A ladder of bounds on the lowest ¹Ag, ³B₃u and ¹B₃u levels of He₄⁶⁺ (R × 3R/2 rectangle, R = 1.25 bohr)

Two electrons move in the continuum around fixed nuclei: He(1), He(2), He(3) and He(4) go round a rectangle, whose side He(1)–He(2) is R and whose side He(2)–He(3) is 3R/2, where R = 1.25. In atomic units Ĥ = h₁ + h₂ + 1/r₁₂, with h = −∇²/2 − 2/r_He(1) − 2/r_He(2) − 2/r_He(3) − 2/r_He(4). Energies omit the nuclear repulsion, 2·4/1.25 + 2·4/1.875 + 2·4/2.253 ≈ 14.217. The point group is D2h, with He(1) at (−0.94, −0.63, 0), He(2) at (−0.94, 0.63, 0), He(3) at (0.94, 0.63, 0) and He(4) at (0.94, −0.63, 0). In each of the sectors ¹Ag (totally symmetric), ³B₃u (transforming like x) and ¹B₃u, the levels are E₀ ≤ E₁ ≤ …, with each multiplet counted once. Enclose E₀.

Bounds are rounded outwards (lower ones and ρ down, upper ones up). Percentage gaps come from the printed numbers.

The simplest bound unites the centres. With the hydrogen-like g_A = −∇²/2 − 8/r_A, h = (1/4)g_He(1) + (1/4)g_He(2) + (1/4)g_He(3) + (1/4)g_He(4), so dropping the repulsion and filling each g's shells gives at least −64 for singlets (1s²) and −40 for triplets (1s 2s). The states of h below −1.88 are counted by the eigenvalues above 1 of its Birman–Schwinger kernel. Expanding that in 1540 Sturmians, with a bound on the rest, shows that eigenvalue number 21 is at most 0.965, so there are only 20: 5×ag + 4×b₃u + 3×b₂u + 2×b₁g + 3×b₁u + b₂g + b₃g + au. Gaussian orbitals |i⟩ approximate those, and 2×ag + b₂g + b₃g + 2×b₃u + b₂u more allow for correlation. Bounds on their residuals prove h ≥ Σ eᵢ|i⟩⟨i| − 1.88(1 − P), where P projects on all 27. These are the main ones used below, with their radius about the centre of charge and their e:

orbital | √⟨r²⟩ | e
1ag | 1.13 | −6.239
1b₃u | 1.27 | −5.721
1b₂u | 1.32 | −4.925
1b₁g | 1.41 | −4.446
2ag | 1.5 | −3.536
2b₃u | 2.4 | −2.674

¹Ag has 7·8/2 (ag⊗ag) + 6·7/2 (b₃u⊗b₃u) + 4·5/2 (b₂u⊗b₂u) + 2·3/2 (b₁g⊗b₁g) + 3·4/2 (b₁u⊗b₁u) + 2·3/2 (b₂g⊗b₂g) + 2·3/2 (b₃g⊗b₃g) + 1·2/2 (au⊗au) = 75 configurations. ³B₃u has 7·6 (ag⊗b₃u) + 4·2 (b₂u⊗b₁g) + 3·2 (b₁u⊗b₂g) + 2·1 (b₃g⊗au) = 58 configurations. ¹B₃u has 7·6 (ag⊗b₃u) + 4·2 (b₂u⊗b₁g) + 3·2 (b₁u⊗b₂g) + 2·1 (b₃g⊗au) = 58 configurations. Without repulsion a configuration has its bare energy, the sum of its e. A state with an electron outside P is only known to lie above −6.239 − 1.88 = −8.119, a ceiling on every bound from these orbitals. Bazley's projection restores part of the repulsion: by Cauchy–Schwarz, 1/r₁₂ is at least the operator that is (Q r₁₂ Q)⁻¹ on a set Q of configurations and 0 elsewhere, so that replacement lowers every level.

Alone in Q, a configuration is lifted by 1/⟨r₁₂⟩, which is less than its true ⟨1/r₁₂⟩, while the others stay at their bare energies. The lowest few are:

sector | configuration | bare | ⟨r₁₂⟩ | bare + 1/⟨r₁₂⟩ | ⟨1/r₁₂⟩
¹Ag | (1ag)² | −6.239 − 6.239 = −12.478 | 1.463 | −11.79 | 0.900
¹Ag | (1b₃u)² | −5.721 − 5.721 = −11.442 | 1.621 | −10.83 | 0.876
¹Ag | (1b₂u)² | −4.925 − 4.925 = −9.850 | 1.720 | −9.27 | 0.788
¹Ag | 1ag 2ag | −6.239 − 3.536 = −9.775 | 1.675 | −9.18 | 0.858
³B₃u | 1ag 1b₃u | −6.239 − 5.721 = −11.960 | 1.995 | −11.46 | 0.550
³B₃u | 1b₂u 1b₁g | −4.925 − 4.446 = −9.371 | 2.196 | −8.92 | 0.501
³B₃u | 1b₃u 2ag | −5.721 − 3.536 = −9.257 | 1.976 | −8.75 | 0.635
³B₃u | 1ag 2b₃u | −6.239 − 2.674 = −8.913 | 2.460 | −8.51 | 0.491
¹B₃u | 1ag 1b₃u | −6.239 − 5.721 = −11.960 | 1.107 | −11.06 | 1.19
¹B₃u | 1b₂u 1b₁g | −4.925 − 4.446 = −9.371 | 1.359 | −8.64 | 1.05
¹B₃u | 1b₃u 2ag | −5.721 − 3.536 = −9.257 | 1.618 | −8.64 | 0.827
¹B₃u | 1ag 2b₃u | −6.239 − 2.674 = −8.913 | 2.437 | −8.50 | 0.553

With Q made of all configurations of the lowest orbitals (22 s in all), each sector's first two levels are bounded as follows:

orbitals | size of Q in ¹Ag | E₀ ≥ | E₁ ≥ | size of Q in ³B₃u | E₀ ≥ | E₁ ≥ | size of Q in ¹B₃u | E₀ ≥ | E₁ ≥
1 | 1 | −11.795 | −11.442 | 0 | −11.960 | −9.371 | 0 | −11.960 | −9.371
2 | 2 | −11.775 | −10.728 | 1 | −11.459 | −9.371 | 1 | −11.057 | −9.371
3 | 3 | −11.763 | −10.723 | 1 | −11.459 | −9.371 | 1 | −11.057 | −9.371
4 | 4 | −11.759 | −10.707 | 2 | −11.457 | −9.257 | 2 | −11.023 | −9.257
6 | 7 | −11.746 | −10.683 | 3 | −11.439 | −8.913 | 3 | −11.016 | −8.913
9 | 15 | −11.736 | −10.677 | 6 | −11.437 | −8.913 | 6 | −11.002 | −8.913
13 | 23 | −11.734 | −10.663 | 12 | −11.433 | −8.904 | 12 | −10.984 | −8.668
20 | 43 | −11.730 | −10.654 | 30 | −11.430 | −8.899 | 30 | −10.977 | −8.650
23 | 53 | −11.725 | −10.647 | 38 | −11.429 | −8.899 | 38 | −10.967 | −8.648
27 | 75 | −11.722 | −10.632 | 58 | −11.426 | −8.894 | 58 | −10.946 | −8.644

For a normalized ψ of K symmetrized correlated Gaussians, λ = ⟨Ĥ⟩ is an upper bound and r = (Ĥ − λ)ψ is the residual. If λ < ρ ≤ E₁, then (Ĥ − E₀)(Ĥ − ρ) ≥ 0, which gives Temple's E₀ ≥ λ − ‖r‖²/(ρ − λ). Even with half its kinetic energy, h is certified to stay above −8.9. So with T the electrons' kinetic energy and any s > 0, Ĥ + c ≥ (T + s)/2 for c = 17.8 + s/2. Dividing the product by Ĥ + c discounts the residual's short wavelengths, and gives the weighted bound E₀ ≥ λ − μ(ρ + c)/(ρ − λ) for a certified μ ≥ 2⟨r|(T + s)⁻¹|r⟩. Both norms are rounded up far enough to cover the rounding of λ.

¹Ag has ρ = −10.632, s = 2 and c = 18.8:

K | λ | ‖r‖² | μ | Temple's bound | weighted bound | seconds
4 | −11.630 | 5.88 | 0.127 | −17.53 | −12.670 | 0.1
8 | −11.678 | 4.22 | 0.0446 | −15.72 | −12.027 | 0.4
16 | −11.6934 | 2.48 | 0.0109 | −14.03 | −11.7773 | 0.9
32 | −11.6971 | 1.03 | 0.00167 | −12.665 | −11.7100 | 2.4
64 | −11.69769 | 0.418 | 0.000169 | −12.090 | −11.69899 | 7.0
128 | −11.697753 | 0.187 | 1.86×10⁻⁵ | −11.874 | −11.697896 | 27
256 | −11.6977596 | 0.0773 | 2.83×10⁻⁶ | −11.7703 | −11.6977813 | 120

In the last row ρ − λ = 1.0657596, so the weighted bound subtracts 2.83×10⁻⁶·8.168/1.0657596 ≤ 0.0000217.

³B₃u has ρ = −8.894, s = 5 and c = 20.3:

K | λ | ‖r‖² | μ | Temple's bound | weighted bound | seconds
4 | −11.383 | 6.09 | 0.0599 | −13.83 | −11.658 | 0.1
8 | −11.4078 | 2.77 | 0.0180 | −12.51 | −11.4895 | 0.3
16 | −11.4156 | 2.09 | 0.00406 | −12.245 | −11.4340 | 0.8
32 | −11.41727 | 0.749 | 0.000606 | −11.715 | −11.42001 | 2.2
64 | −11.417515 | 0.309 | 5.96×10⁻⁵ | −11.540 | −11.417785 | 7.6
128 | −11.4175366 | 0.122 | 7.52×10⁻⁶ | −11.4659 | −11.4175706 | 27
256 | −11.41753909 | 0.0723 | 1.14×10⁻⁶ | −11.4462 | −11.41754425 | 110

In the last row ρ − λ = 2.52353909, so the weighted bound subtracts 1.14×10⁻⁶·11.406/2.52353909 ≤ 0.00000516.

¹B₃u has ρ = −8.644, s = 5 and c = 20.3:

K | λ | ‖r‖² | μ | Temple's bound | weighted bound | seconds
4 | −10.820 | 6.11 | 0.0912 | −13.63 | −11.309 | 0.2
8 | −10.858 | 3.83 | 0.0247 | −12.59 | −10.989 | 0.4
16 | −10.8691 | 2.45 | 0.00580 | −11.98 | −10.8995 | 0.9
32 | −10.87141 | 0.828 | 0.00106 | −11.244 | −10.87696 | 2.0
64 | −10.871853 | 0.378 | 0.000133 | −11.042 | −10.872549 | 7.2
128 | −10.8719029 | 0.170 | 1.58×10⁻⁵ | −10.9483 | −10.8719856 | 26
256 | −10.8719085 | 0.0784 | 2.04×10⁻⁶ | −10.9071 | −10.8719192 | 110

In the last row ρ − λ = 2.2279085, so the weighted bound subtracts 2.04×10⁻⁶·11.656/2.2279085 ≤ 0.0000107.

Here are the lower bounds together. In brackets is each one's gap to the best upper bound, relative to the ionization energy (the ion's ground energy, from a separate trial function, less this level's upper bound: −6.238 + 11.697 = 5.459 for ¹Ag, −6.238 + 11.417 = 5.179 for ³B₃u, −6.238 + 10.871 = 4.633 for ¹B₃u).

method | ¹Ag | ³B₃u | ¹B₃u
united centres | −64 (958%) | −40 (552%) | −64 (1147%)
bare | −12.478 (14%) | −11.960 (10%) | −11.960 (23%)
Bazley, one configuration | −11.795 (1.8%) | −11.459 (0.80%) | −11.057 (4.0%)
Bazley, 27 orbitals | −11.722 (0.44%) | −11.426 (0.16%) | −10.946 (1.6%)
Temple | −11.7703 (1.3%) | −11.4462 (0.55%) | −10.9071 (0.76%)
weighted | −11.6977813 (0.00040%) | −11.41754425 (0.00010%) | −10.8719192 (0.00023%)
E₀ ∈ | [−11.6977813, −11.6977596] | [−11.41754425, −11.41753909] | [−10.8719192, −10.8719085]

³B₃u − ¹Ag is in [0.28021535, 0.28024221], and the first row whose bound on ³B₃u proves that order is "Bazley, one configuration". ¹B₃u − ¹Ag is in [0.8258404, 0.8258728], and the first row whose bound on ¹B₃u proves that order is "Bazley, one configuration". Adding at least 14.216 for the centres puts ¹Ag above 2.518, at least 6.518 above separated ground-state He⁺ + He⁺ + He²⁺ + He²⁺ (−2 − 2 = −4). Adding at least 14.216 for the centres puts ³B₃u above 2.798, at least 6.798 above separated ground-state He⁺ + He⁺ + He²⁺ + He²⁺. The lowest triplet is ³B₃u, as the same methods give ³B₂u ≥ −10.582, ³B₁g ≥ −10.122, ³B₁u ≥ −9.368 and at least −9.170 in every other sector. The last trial functions have these means, which are not bounds (Σ runs over the electrons, and equivalent centres are averaged):

state | kinetic energy | r₁₂ | 1/r₁₂ | Σ1/r_He(1)
¹Ag | 3.533 | 1.77 | 0.685 | 1.990
³B₃u | 4.346 | 2.06 | 0.530 | 2.037
¹B₃u | 4.024 | 1.27 | 0.996 | 1.986